A Landau-level droplet of twelve bosons at L = 14 with contact repulsion: bounds from smaller clusters

Twelve bosons in the plane are restricted to one Landau level, with orbitals of angular momentum 0, 1, 2, … and total angular momentum L = 14, which leaves 133 states. A pair of relative angular momentum m (even) has the energy V_m = 1 at m = 0 and 0 beyond. Bound the least interaction energy E.

After allowing for any numerical error, bounds are rounded outwards (lower ones down, upper ones up), the certificate's constant down, and the first term of each S(x) up. Gaps come from the printed numbers.

The energy is Σ V_m n_m, where n_m ≥ 0 is the mean number of pairs with that m, so conditions on the n_m bound it from below. The m of the 66 pairs sum to 12/2 times the part of L that isn't in the centre of mass, so Σ m n_m ≤ 12·14/2 = 84, a mean m ≤ 14/11. The optimum, on the convex hull of V_m, is n₀ = 24 and n₂ = 42, with V₀ = 1 and V₂ = 0, so E ≥ 24·1 + 42·0 → 24.00.

The guiding-centre structure factor at wave number √x is a mean square. Averaged over directions, that says S(x) = 6 exp(x/2) + Σ n_m L_m(x) ≥ 0, with Laguerre's L_m. With the first term rounded up, that optimum has S(2) ≈ 16.31 + 24·1.000 + 42·(−1.000) ≈ −1.7. Imposing it at 19 points up to x = 5 gives 24.50, at n₀ ≈ 24.51, n₂ ≈ 40.99 and n₄ = 0.507 (rounded afterwards). The rounded certificate is V_m ≥ 0.7 − 0.2 m + 0.3 L_m(2) for m = 0, 2, …, 14, so E ≥ 66·0.7 − 0.2·84 − 0.3·16.31 ≥ 24.50.

Clusters give another bound. Let e_k(M) be the least energy of k particles with angular momentum M. Any k of the twelve have the same energy per pair as the whole, and a mean internal M ≤ 14(k − 1)/11, so the lower convex hull of e_k over all M ≤ 14 bounds that energy. Only M near the mean are listed, but the hull also takes in the others, bounded by diagonalization or by the hull for k − 1.
k = 3, mean M ≤ 28/11: for M = 0 to 7, e₃ ≥ 3, 3, 1.5, 0.75, 0.75, 0.75, 0, 0. The one internal state at M = 0 has 3 V₀. The one internal state at M = 3 has (3 V₀ + 9 V₂)/4. The hull rests on M = 0 and 3, so E ≥ (66/3)·[(5/33)·3 + (28/33)·0.75] ≥ 24.00.
k = 4, mean M ≤ 42/11: for M = 0 to 8, e₄ ≥ 6, 5.9999, 4, 3, 2, 1.9999, 1.3818, 1.3749, 0.6635. The hull rests on M = 0 and 4, so E ≥ (66/6)·[(1/22)·6 + (21/22)·2] ≥ 24.00.
k = 5, mean M ≤ 56/11: for M = 1 to 10, e₅ ≥ 9.9999, 7.5, 6.25, 5, 3.75, 3.7499, 3.547, 2.3764, 2.2579, 1.8005. The hull rests on M = 5 and 8, so E ≥ (66/10)·[(32/33)·3.75 + (1/33)·2.3764] ≥ 24.47.
k = 6, mean M ≤ 70/11: for M = 2 to 11, e₆ ≥ 12, 10.5, 9, 7.5, 6, 5.9999, 5.2123, 4.5863, 3.87, 3.8344. The hull rests on M = 6 and 10, so E ≥ (66/15)·[(10/11)·6 + (1/11)·3.87] ≥ 25.54.
k = 7, mean M ≤ 84/11: for M = 3 to 12, e₇ ≥ 15.75, 14, 12.25, 10.5, 8.75, 8.7499, 8.1539, 6.9697, 6.4215, 5.7553. The hull rests on M = 7 and 12, so E ≥ (66/21)·[(48/55)·8.75 + (7/55)·5.7553] ≥ 26.30.
k = 8, mean M ≤ 98/11: for M = 4 to 13, e₈ ≥ 20, 18, 16, 14, 12, 11.9999, 11.2385, 10.0995, 9.2296, 8.8555. The hull rests on M = 8 and 12, so E ≥ (66/28)·[(17/22)·12 + (5/22)·9.2296] ≥ 26.80.

From above, the best single configuration, in the orbitals 1¹¹ 3¹ (exponents are occupations), has n₀, n₂, …, n₁₄ ≈ 33.00, 27.50, 5.50, 0, 0, 0, 0, 0 and, from all its unrounded n_m, E ≤ 33.00. Diagonalization gives 29.34, 32.06, 3.86, 0.72, 0.01, 8×10⁻⁵, 3×10⁻⁷, 0.00 and E ≤ 29.35.
bound | largest matrix | E ≥ | gap/29.35 | time
pairs | 1 | 24.00 | 18% | –
pairs and S(x) | 1 | 24.50 | 17% | 2 ms
k = 3 | 8 | 24.00 | 18% | 10 ms
k = 4 | 15 | 24.00 | 18% | 10 ms
k = 5 | 57 | 24.47 | 17% | 20 ms
k = 6 | 90 | 25.54 | 13% | 20 ms
k = 7 | 105 | 26.30 | 10% | 20 ms
k = 8 | 116 | 26.80 | 8.7% | 20 ms

For L = 11 to 16, the best of these methods, rerun at each L, put E in [33.00, 33.01], [30.00, 30.01], [27.84, 30.01], [26.80, 29.35], [25.76, 27.32], [24.72, 26.01]. So it falls strictly on reaching L = 12, where the lowest state can't be a centre-of-mass excitation.